The transverse-field Ising model on an 11-site fragment of the triangular lattice, at Γ = 2

With Pauli matrices on 11 sites, H = C − Γ Σ Xᵢ and C = Σ J ZᵢZⱼ over 14 bonds:
J = 1 on 1–2, 1–4, 2–4, 3–6, 4–7, 4–8, 5–9, 6–7, 6–10, 7–8, 7–10, 8–9, 8–11, 9–11
Bound the lowest energy E₀.

Bounds are rounded outwards (lower ones down, upper ones up), and the values g(b) are rounded down before they are summed. Errors come from the printed bounds.

C is least, −6, in 162 configurations, such as {4,6,9} down, which frustrates 1–2, 7–8, 7–10, 8–11. So −6 − 11×2 = −28 ≤ E₀ ≤ −22, the energy with every X = 1. Give each site half of its bonds' energy, of size at most ½Σ|J|. Xᵢ anticommutes with that, so E₀ ≥ −2×√(2² + 0.5²) − 4×√(2² + 1²) − 2×√(2² + 1.5²) − 3×√(2² + 2²) ≥ −26.553. That ignores frustration. Sharing out only 0.65C, and bounding the rest by C's minimum, E₀ ≥ −0.35×6 − 2×√(2² + 0.325²) − 4×√(2² + 0.65²) − 2×√(2² + 0.975²) − 3×√(2² + 1.3²) ≥ −26.171.

No off-diagonal element is positive, so E₀ ≥ min Hψ/ψ over configurations, for any ψ > 0 (Barta). Take ψ = r^(C/2) with r = 0.813. If flipping site i raises C by 2bᵢ, then Hψ/ψ = Σ g(bᵢ) with g(b) = −b/2 − 2×0.813ᵇ, which is at least −2.874 at b = 4, −2.575 at 3, −2.322 at 2, −2.126 at 1, −2 at 0, −1.961 at −1, −2.026 at −2, −2.222 at −3, −2.578 at −4. The worst configuration at each value of C:
C | configurations | down spins of the worst | Hψ/ψ
−6 | 162 | {4,6,9} | g(4) + 2g(3) + 2g(1) + 6g(0) ≥ −24.276
−4 | 324 | {1,6,8} | g(4) + g(3) + g(2) + g(1) + 5g(0) + 2g(−1) ≥ −23.819
−2 | 378 | {5,6,8} | g(4) + g(3) + 3g(1) + 3g(0) + 3g(−2) ≥ −23.905
0 | 432 | {4,6} | g(4) + g(3) + g(1) + 4g(0) + g(−1) + 2g(−2) + g(−3) ≥ −23.81
2 | 324 | {6,9} | 2g(3) + 2g(1) + 2g(0) + 4g(−2) + g(−4) ≥ −24.084
4 | 216 | {1,6} | g(3) + g(2) + g(1) + 2g(0) + g(−1) + 3g(−2) + g(−3) + g(−4) ≥ −23.862
6 | 132 | {5,6} | g(3) + 2g(1) + g(0) + g(−1) + 4g(−2) + 2g(−4) ≥ −24.048
8 | 48 | {6} | g(3) + g(1) + g(0) + g(−1) + 4g(−2) + g(−3) + 2g(−4) ≥ −24.144
10 | 26 | {3,5} | 2g(1) + 2g(−1) + 4g(−2) + 3g(−4) ≥ −24.012
12 | 4 | {3} | g(1) + 2g(−1) + 4g(−2) + g(−3) + 3g(−4) ≥ −24.108
14 | 2 | {} | 2g(−1) + 4g(−2) + 2g(−3) + 3g(−4) ≥ −24.204
So Barta's bound is E₀ ≥ −24.276.

The eigenvector certifies −23.43599 ≤ E₀ ≤ −23.43598. It has mean X ≈ 0.95, and weight ≈ 0.24 on the 162 minima of C. Optimized Barta and Rayleigh bounds, with sizes counted after symmetry, and errors from that upper end relative to the 1.43598 that it gains below −22:
  log ψ ∝ C (1 parameter): −24.268 (58%) and −23.422 (0.97%)
  a weight per bond (8 parameters): −23.911 (33%) and −23.425 (0.76%)
  + ZᵢZⱼ at distance 2 (15 parameters, 0.1 s): −23.536 (7.0%) and −23.43549 (0.034%)
  + all ZᵢZⱼ (26 parameters): −23.518 (5.7%) and −23.43576 (0.015%)
  + any function of each bᵢ (31 parameters, 0.2 s): −23.453 (1.2%) and −23.43596 (<0.01%)
Minimizing ⟨H⟩ subject only to ⟨O†O⟩ ≥ 0 needs no enumeration. It gives −23.496 (4.2%; 84 moments) with O spanned by 1 and single Paulis, −23.496 (4.2%; 169 moments) with bond ZZ too and −23.43632 (0.024%; 939 moments, 0.6 s) with all bond strings.

The two simple lower bounds at other fields, each retuned, with wC shared out among the sites and the rest bounded by C's minimum:
Γ | w | anticommutation ≥ | r | Barta ≥ | E₀ ≤
0.25 | 0.1 | −8.54 | 0.5 | −7.83 | −7.30
1 | 0.35 | −16.09 | 0.708 | −14.38 | −13.40
3 | 1 | −36.26 | 0.8626 | −34.69 | −34.01
10 | 1 | −111.05 | 0.9528 | −110.60 | −110.33